The order of the low levels of He₂H₂⁴⁺ (line with spacings R, 2R and R, R = 1.5 bohr)

Two electrons move in the continuum around fixed nuclei: He(1), H(1), He(2) and H(2) lie on a line in that order, with spacings R, 2R and R, where R = 1.5. In atomic units Ĥ = h₁ + h₂ + 1/r₁₂, with h = −∇²/2 − 2/r_He(1) − 1/r_H(1) − 2/r_He(2) − 1/r_H(2). Energies omit the nuclear repulsion, 2·2/1.5 + 2/3 + 1/4.5 + 4/4.5 + 2/6 ≈ 4.778. The point group is C∞v, of whose rotations about the z axis only multiples of 45° are used to sort the states. Levels are numbered 1¹Σ⁺, 2¹Σ⁺, … in each sector. How much of their order can be proved?

Bounds are rounded outwards (lower ones down, upper ones up). Gaps come from the printed numbers.

The states of h below −0.78 are counted by the eigenvalues above 1 of its Birman–Schwinger kernel. Expanding that in 2024 Sturmians, with a bound on the rest, shows that eigenvalue number 30 is at most 0.978, so there are only 29: 11×σ + 6×π + 2×δ + φ. Gaussian orbitals |i⟩ approximate those, and 2×π + 2×σ more allow for correlation. Bounds on their residuals prove h ≥ Σ eᵢ|i⟩⟨i| − 0.78(1 − P), where P projects on all 35. These are the main ones used below, with their radius about the centre of charge, their mean inverse distance from each kind of centre (which shows where they sit) and their e:

orbital | √⟨r²⟩ | ⟨1/r_He(1)⟩ | ⟨1/r_H(1)⟩ | ⟨1/r_He(2)⟩ | ⟨1/r_H(2)⟩ | e
1σ | 2.01 | 0.22 | 0.33 | 1.98 | 0.71 | −3.457
2σ | 2.69 | 1.90 | 0.79 | 0.24 | 0.18 | −3.339
3σ | 1.93 | 0.71 | 1.07 | 0.39 | 0.29 | −2.283
4σ | 3.14 | 0.25 | 0.36 | 0.73 | 1.13 | −1.980

Without repulsion a configuration has its bare energy, the sum of its e. A state with an electron outside P is only known to lie above −3.457 − 0.78 = −4.237, a ceiling on every bound from these orbitals. Bazley's projection restores part of the repulsion: by Cauchy–Schwarz, 1/r₁₂ is at least the operator that is (Q r₁₂ Q)⁻¹ on a set Q of configurations and 0 elsewhere, so that replacement lowers every level. Here Q holds all 1225 products, and the true Ĥ in the same space gives upper bounds (18 s). Each gap is relative to the level's distance below the one-electron ion at −3.455.

level | leading configuration (uncertified) | its bare energy | lower | upper | gap
1¹Σ⁺ | 1σ 2σ 98% | −3.457 − 3.339 = −6.796 | −6.567 | −6.557 | 0.32%
1³Σ⁺ | 1σ 2σ over 99% | −3.457 − 3.339 = −6.796 | −6.567 | −6.556 | 0.35%
2¹Σ⁺ | (1σ)² 91% | −3.457 − 3.457 = −6.914 | −5.907 | −5.799 | 4.6%
3¹Σ⁺ | (2σ)² 87% | −3.339 − 3.339 = −6.678 | −5.743 | −5.612 | 6.1%
2³Σ⁺ | 1σ 3σ 96% | −3.457 − 2.283 = −5.740 | −5.403 | −5.391 | 0.62%
4¹Σ⁺ | 1σ 3σ 93% | −3.457 − 2.283 = −5.740 | −5.386 | −5.369 | 0.89%
3³Σ⁺ | 2σ 3σ 58% | −3.339 − 2.283 = −5.622 | −5.212 | −5.196 | 0.92%
5¹Σ⁺ | 2σ 4σ 74% | −3.339 − 1.980 = −5.319 | −5.178 | −5.158 | 1.2%
4³Σ⁺ | 2σ 4σ 55% | −3.339 − 1.980 = −5.319 | −5.049 | −5.023 | 1.7%

The same calculation puts every other level at −4.947 or above, so exactly 5·1 + 4·3 = 17 states lie lower, counting each level's spin and spatial degeneracy. The proved order is {1¹Σ⁺, 1³Σ⁺} < 2¹Σ⁺ < 3¹Σ⁺ < 2³Σ⁺ < 4¹Σ⁺ < 3³Σ⁺ < 5¹Σ⁺ < 4³Σ⁺, with overlapping enclosures in braces. Repulsion puts 1³Σ⁺ below 2¹Σ⁺, although 1σ 2σ starts 0.118 above (1σ)².

Separate Temple–Lehmann bounds with correlated Gaussians narrow 1¹Σ⁺ to [−6.5574129, −6.5573725] and 1³Σ⁺ to [−6.5572092, −6.5571887]. That sharpens the order to 1¹Σ⁺ < 1³Σ⁺ < 2¹Σ⁺ < 3¹Σ⁺ < 2³Σ⁺ < 4¹Σ⁺ < 3³Σ⁺ < 5¹Σ⁺ < 4³Σ⁺.

Where one configuration makes up at least half of both a triplet and a singlet of the same symmetry, the best of these enclosures test Hund's rule. The means are those of the pure configuration in each spin:

configuration | levels | ⟨r₁₂⟩ | ⟨1/r₁₂⟩ | singlet − triplet | lower level
1σ 2σ | 1³Σ⁺, 1¹Σ⁺ | 4.46, 4.43 | 0.232, 0.243 | [−0.0002242, −0.0001633] | singlet
1σ 3σ | 2³Σ⁺, 4¹Σ⁺ | 3.16, 3.10 | 0.365, 0.398 | [0.005, 0.034] | triplet
2σ 4σ | 4³Σ⁺, 5¹Σ⁺ | 5.20, 5.17 | 0.234, 0.266 | [−0.155, −0.109] | singlet